Necessary and sufficient conditions for the Gaussian well to bind

In the continuum in three dimensions, H = −∇² − g v(r) (ħ = 1, mass ½), with v(r) = e^(−r²). For angular momenta ℓ = 0, 1, 2, 4, 5, 7 and 8, bound the coupling at which the first bound state appears.

Bounds and their coefficients are rounded outwards (lower bounds down, sufficient couplings up). The table of lower bounds and the errors come from the printed numbers.

With t = ln r and λ = ℓ + ½, a sector binds exactly when some w(t), which stands for √r times the radial function, has ∫(w′² + λ²w²) dt < g∫q w² dt, where q = r²v. Hölder's inequality and the sharp Sobolev inequality on the line then require g^p I(p) ≥ C(2λ)^(2p−1), with I(p) = ∫q^p dt and C = p^p Γ(p)²/((p − 1)^(p−1) Γ(2p)) (Glaser–Martin–Grosse–Thirring). p = 1 is Bargmann's condition.

I(1) = ∫ r e^(−r²) dr = 1/2 = 0.5, so g ≥ 4λ
I(5/4) = ∫ r^(3/2) e^(−5r²/4) dr ≈ 0.342889, so g ≥ 6.0707λ^(6/5)
I(3/2) = ∫ r²e^(−3r²/2) dr = √6 √π/18 ≈ 0.241200, so g ≥ 6.5906λ^(4/3)
I(2) = ∫ r³e^(−2r²) dr = 1/8 = 0.125, so g ≥ 6.5319λ^(3/2)
I(3) = ∫ r⁵e^(−3r²) dr = 1/27 ≈ 0.0370370, so g ≥ 5.7929λ^(5/3)
I(4) = ∫ r⁷e^(−4r²) dr = 3/256 ≈ 0.0117187, so g ≥ 5.2151λ^(7/4)
I(6) = ∫ r¹¹e^(−6r²) dr = 5/3888 ≈ 0.00128601, so g ≥ 4.5243λ^(11/6)
p → ∞ is Hardy's bound. q peaks at r ≈ 1.00, where dq/dr = (2r − 2r³)e^(−r²) vanishes, and q ≤ 0.36788 gives g ≥ 2.7182λ².

The resulting lower bounds on g are:
ℓ | p = 1 | 5/4 | 3/2 | 2 | 3 | 4 | 6 | ∞
0 | 2.00 | 2.642 | 2.615 | 2.30 | 1.82 | 1.55 | 1.26 | 0.679
1 | 6.00 | 9.87 | 11.31 | 11.999 | 11.38 | 10.6 | 9.51 | 6.11
2 | 10.0 | 18.2 | 22.3 | 25.8 | 26.67 | 25.92 | 24.2 | 16.9
4 | 18.0 | 36.9 | 48.9 | 62.3 | 71.0 | 72.50 | 71.3 | 55.0
5 | 22.0 | 46.9 | 63.9 | 84.2 | 99.2 | 103.01 | 103.01 | 82.2
7 | 30.0 | 68.1 | 96.7 | 134 | 166 | 177.2 | 181.89 | 152
8 | 34.0 | 79.1 | 114 | 161 | 205 | 220.6 | 228.81 | 196

As v never rises, the s wave also needs √g ∫√v dr ≥ π/2 (Calogero–Cohn), and ∫√v dr = √2 √π/2 ≈ 1.25331 gives g ≥ 1.57. Martin's s-wave condition is g² ∫v dr ∫r²v dr ≥ 1. Here ∫v dr = √π/2 ≈ 0.886227 and ∫r²v dr = √π/4 ≈ 0.443113, so g ≥ 1.59.

Any trial w gives a sufficient coupling, the left side's integral over the right's. Calogero's has a kink at r = R, and the Sobolev optimizers are smooth.
ℓ = 0: √min(r/R, R/r) with R = 0.88 gives 1/0.33200, or 3.02. √sech(ln(r/0.82)) gives (3π/8)/0.434665, or 2.711.
ℓ = 1: min(r/R, R/r)^(3/2) with R = 0.94 gives 3/0.19047, or 15.8. sech(3 ln(r/0.89)/2) gives 4/0.329935, or 12.124.
ℓ = 2: min(r/R, R/r)^(5/2) with R = 0.96 gives 5/0.13034, or 38.4. sech²(5 ln(r/0.9)/4) gives 8/0.296121, or 27.02.
ℓ = 4: min(r/R, R/r)^(9/2) with R = 0.97 gives 9/0.078157, or 115.2. sech³(3 ln(r/0.94)/2) gives (576/35)/0.226015, or 72.815.
ℓ = 5: min(r/R, R/r)^(11/2) with R = 0.99 gives 11/0.064850, or 170. sech³(11 ln(r/0.96)/6) gives (704/35)/0.192990, or 104.23.
ℓ = 7: min(r/R, R/r)^(15/2) with R = 0.99 gives 15/0.048217, or 312. sech⁵(3 ln(r/0.96)/2) gives (2560/77)/0.182381, or 182.30.
ℓ = 8: min(r/R, R/r)^(17/2) with R = 1 gives 17/0.042698, or 399. sech⁵(17 ln(r/0.97)/10) gives (8704/231)/0.163869, or 229.94.

A validated node count gives the true thresholds, and relative errors are measured from the middle of its interval. The table has them for the better upper bound and for the best finite p above. Its last columns share out the latter's loss, unless that is negligible, between the two inequalities, in the true state (uncertified).
ℓ | between | upper bound's error | p | its error | Hölder's share | Sobolev's
0 | 2.6840 and 2.6841 | 1.0% | 5/4 | 1.6% | 74% | 26%
1 | 12.0993 and 12.0994 | 0.20% | 2 | 0.83% | 81% | 19%
2 | 26.901 and 26.902 | 0.44% | 3 | 0.86% | 70% | 30%
4 | 72.7330 and 72.7331 | 0.11% | 4 | 0.32% | 74% | 26%
5 | 103.783 and 103.784 | 0.43% | 4 | 0.75% | 63% | 37%
7 | 182.177 and 182.178 | 0.067% | 6 | 0.16% | 71% | 29%
8 | 229.524 and 229.525 | 0.18% | 6 | 0.31% | 62% | 38%